Delsarte–Yudin bounds for 61 particles on the sphere S² with the softened repulsion 1/(r² + 0.25)²

N = 61 classical particles lie on the unit sphere in ℝ³, and r is the chord between two. The energy E sums 1/(r² + 0.25)² over all 1830 pairs, and E₀ is its minimum.

Bounds are rounded outwards (lower ones down, upper ones up). Gaps come from the printed bounds, and shares of the gap are rounded so that they add up.

With t = x·y = 1 − r²/2, a pair has f(t) = 1/(2.25 − 2t)². The zonal polynomials of S² are P₁ = t, P₂ = (3t² − 1)/2, P₃ = (5t³ − 3t)/2, P₄ = (35t⁴ − 30t² + 3)/8, P₅ = (63t⁵ − 70t³ + 15t)/8, P₆ = (231t⁶ − 315t⁴ + 105t² − 5)/16, P₇ = (429t⁷ − 693t⁵ + 315t³ − 35t)/16, … By the addition theorem, each structure factor S_k = 1 + (2/61) Σ_pairs P_k(t) is a sum of squares. For h = Σ c_k P_k,
E = 1860.5 c₀ − 30.5 h(1) + Σ_pairs (f − h) + 30.5 Σ_(k≥1) c_k S_k,
so E₀ ≥ 1860.5 c₀ − 30.5 h(1) if h ≤ f and c₁, c₂, … ≥ 0.

Where should h touch f? The uniform moments are ⟨t^j⟩ = 0, 1/3, 0, 1/5, 0, 1/7, 0, 1/9, 0, … If S₁ to S_m vanished, a particle's 60 partners would have Σ t^j = 61⟨t^j⟩ − 1 = −1, 58/3, −1, 56/5, −1, 54/7, −1, 52/9, −1, … up to j = m. Rule m, the Gauss or Radau quadrature for these sums, puts w partners at each root t of a polynomial. As f's derivatives are nonnegative, its Hermite interpolant there is an h ≤ f. Each has c_k ≥ 0, and proves E₀ ≥ 30.5 Σ w f. The last column is the rule's own 1 + Σ w P_(m+1)(t), which no real configuration can make negative. The table skips some m, and its entries are calculated from the unrounded t and w.
m | polynomial | t (w) | f(t) | lower bound | S_(m+1)
1 | 60t + 1 | −0.017 (60) | 0.1918 | 351 | −29
2 | (t + 1)(177t − 55) | −1 (14.99), 0.311 (45.01) | 0.05536, 0.3771 | 542 | −32
3 | 171t² + 6t − 55 | −0.585 (29.95), 0.550 (30.05) | 0.08550, 0.7558 | 770 | −22
4 | (t + 1)(275t² − 98t − 55) | −1 (6.65), −0.303 (30.68), 0.660 (22.67) | 0.05536, 0.1226, 1.154 | 923 | −23
7 | 1575t⁴ + 140t³ − 1290t² − 60t + 123 | −0.864 (10.35), −0.356 (19.42), 0.309 (19.47), 0.823 (10.76) | 0.06316, 0.1140, 0.3751, 2.736 | 1208.0 | −14
10 | (t + 1)(7161t⁵ − 1995t⁴ − 6510t³ + 1330t² + 1085t − 95) | −1 (1.63), −0.810 (9.38), −0.414 (14.26), 0.083 (15.36), 0.549 (12.49), 0.871 (6.89) | 0.05536, 0.06674, 0.1056, 0.2301, 0.7539, 3.883 | 1278.5 | −10
12 | (t + 1)(8151t⁶ − 990t⁵ − 9405t⁴ + 900t³ + 2565t² − 150t − 95) | −1 (1.15), −0.865 (6.75), −0.573 (10.8), −0.179 (12.81), 0.242 (12.49), 0.616 (10.01), 0.881 (6) | 0.05536, 0.06313, 0.08674, 0.1469, 0.3204, 0.9637, 4.207 | 1287.00 | −4.0
13 | degree 7 | −0.958 (3.26), −0.784 (7.24), −0.493 (10.33), −0.123 (11.94), 0.270 (11.72), 0.624 (9.61), 0.882 (5.91) | 0.05761, 0.06857, 0.09547, 0.1604, 0.3417, 0.9967, 4.240 | 1287.55 | 3.5
At m = 14, the rule has a root outside (−1, 1). Rule 13 has S₁₅ = 14, S₁₆ = −2.7, S₁₇ = −4.6, S₁₈ = 1.9, S₁₉ = −1.0.

For an explicit h of degree 7, round the nodes to −0.9, −0.9, −0.4, −0.4, 0.3, 0.3, 0.8, 0.8 (doubled where h is tangent). Calculated unrounded and shown to 4 decimals, f's divided differences are
order 0: 0.061, 0.061, 0.1075, 0.1075, 0.3673, 0.3673, 2.3669, 2.3669
order 1: 0.0602, 0.0931, 0.141, 0.3712, 0.8904, 3.9991, 14.5653
order 2: 0.0657, 0.0958, 0.3288, 0.7418, 6.2173, 21.1324
order 3: 0.0603, 0.1942, 0.59, 4.5629, 29.8302
order 4: 0.1116, 0.3299, 3.3107, 21.0561
order 5: 0.1819, 1.7534, 14.7878
order 6: 0.9244, 7.6673
order 7: 3.9664
h = 0.061 + 0.0602(t + 0.9) + 0.0657(t + 0.9)² + 0.0603(t + 0.9)²(t + 0.4) + 0.1116(t + 0.9)²(t + 0.4)² + 0.1819(t + 0.9)²(t + 0.4)²(t − 0.3) + 0.9244(t + 0.9)²(t + 0.4)²(t − 0.3)² + 3.9664(t + 0.9)²(t + 0.4)²(t − 0.3)²(t − 0.8)
= 0.1691 + 0.3793t + 1.0153t² + 0.4144t³ − 2.6785t⁴ − 0.587t⁵ + 5.6841t⁶ + 3.9664t⁷
= 0.7838 + 1.6985 P₁ + 1.853 P₂ + 1.5875 P₃ + 1.1594 P₄ + 0.7391 P₅ + 0.3937 P₆ + 0.1479 P₇.
Here f − h = (t + 0.9)²(t + 0.4)²(t − 0.3)²(t − 0.8)² f⁽⁸⁾(ξ)/40320 ≥ 0, h(1) = 8.363 and E₀ ≥ 1203.

Rule 13 violates S₁₆ ≥ 0. Linear programs go further, with h ≤ f proved in interval arithmetic.
degree | k > 13 held at S_k ≈ 0 | nearest shells t (w) with w ≥ 0.01, uncertified | lower bound | next S_k ≤ −0.002 (k ≤ 36) | seconds
16 | 16 | 0.271 (11.66), 0.625 (9.59), 0.882 (5.91) | 1287.57 | S₁₇ = −7.3 | 0.09
17 | 16, 17 | 0.281 (11.2), 0.626 (9.48), 0.882 (5.89) | 1287.64 | S₁₈ = −6.0 | 0.1
18 | 16, 17, 18 | 0.299 (10.1), 0.629 (9.32), 0.883 (5.87) | 1287.71 | S₁₉ = −7.4 | 0.1
19 | 16, 17, 18, 19 | 0.351 (6.62), 0.633 (9), 0.883 (5.85) | 1287.80 | S₂₀ = −6.5 | 0.1
36 | 16, 17, 18, 19, 20, 21, 22, 23, 24, 27, 28, 31, 32, 33, 34, 35, 36 | 0.562 (5.28), 0.667 (5.11), 0.884 (5.75) | 1288.04 | – | 0.2

The best of 1000 numerical descents has, numerically, the point group C1, 61 inequivalent sites and the Delaunay coordinations 5 (×12), 6 (×49), with t from −1 to 0.904. Its verified energy gives 1288.04 ≤ E₀ ≤ 1289.50. Random positions average 1722.4, so the correlation energy (the amount that the upper bound saves) is 432.9. Relative to the correlation energy, the gap is 217% at degree 1, 173% at 2, 120% at 3, 85% at 4, 19% at 7, 2.5% at 10, 0.58% at 12, 0.45% at 13, 0.45% at 16, 0.43% at 17, 0.41% at 18, 0.39% at 19 and 0.34% at 36.

Of the remaining gap of 1.46, Σ (f − h) supplies 32.0% (all shares are uncertified, and from unrounded values). Here the trial's pairs are assigned to the relaxed optimum's nearest shell in t, for the first 7 of 16:
r | partners, relaxed | partners, trial | share of gap
0.483 | 5.75 | 5.84 | 29.7%
0.816 | 5.11 | 4.98 | 1.9%
0.935 | 5.28 | 5.7 | 0.3%
1.198 | 8.50 | 7.77 | 0.1%
1.327 | 4.32 | 4.52 | under 0.1%
1.428 | 0.74 | 2.2 | under 0.1%
1.521 | 8.31 | 5.41 | under 0.1%
The S_k supply 68.0%, with 25.3% from those that the next table leaves out. Forbidding P_k at degree 36 adds the last column to the relative gap. A 0 means zero within the solvers' tolerance.
k | c_k | relaxed S_k | trial S_k | share of gap | loss
1 | 2.02 | 0 | 1.3×10⁻⁷ | under 0.1% | 263%
2 | 2.33 | 0 | 1.4×10⁻⁵ | 0.1% | 201%
10 | 0.141 | 0 | 0.047 | 14.0% | 3.9%
11 | 0.0680 | 0 | 0.031 | 4.4% | 1.8%
12 | 0.0266 | 0 | 0.095 | 5.3% | 0.55%
13 | 0.00676 | 0 | 0.74 | 10.5% | 0.083%
14 | 0 | 7.6 | 8.1 | 0% | 0
15 | 0 | 4.7 | 1.1 | 0% | 0
16 | 0.00242 | 0 | 1.6 | 8.4% | 0.045%

No slack term can exceed the gap, so a ground state has every r ≥ 0.17 (by interval bounds on the last f − h; the trial's least is 0.438) and S₁ ≤ 1.46/(30.5c₁) ≤ 0.024, or |Σx| ≤ 1.3.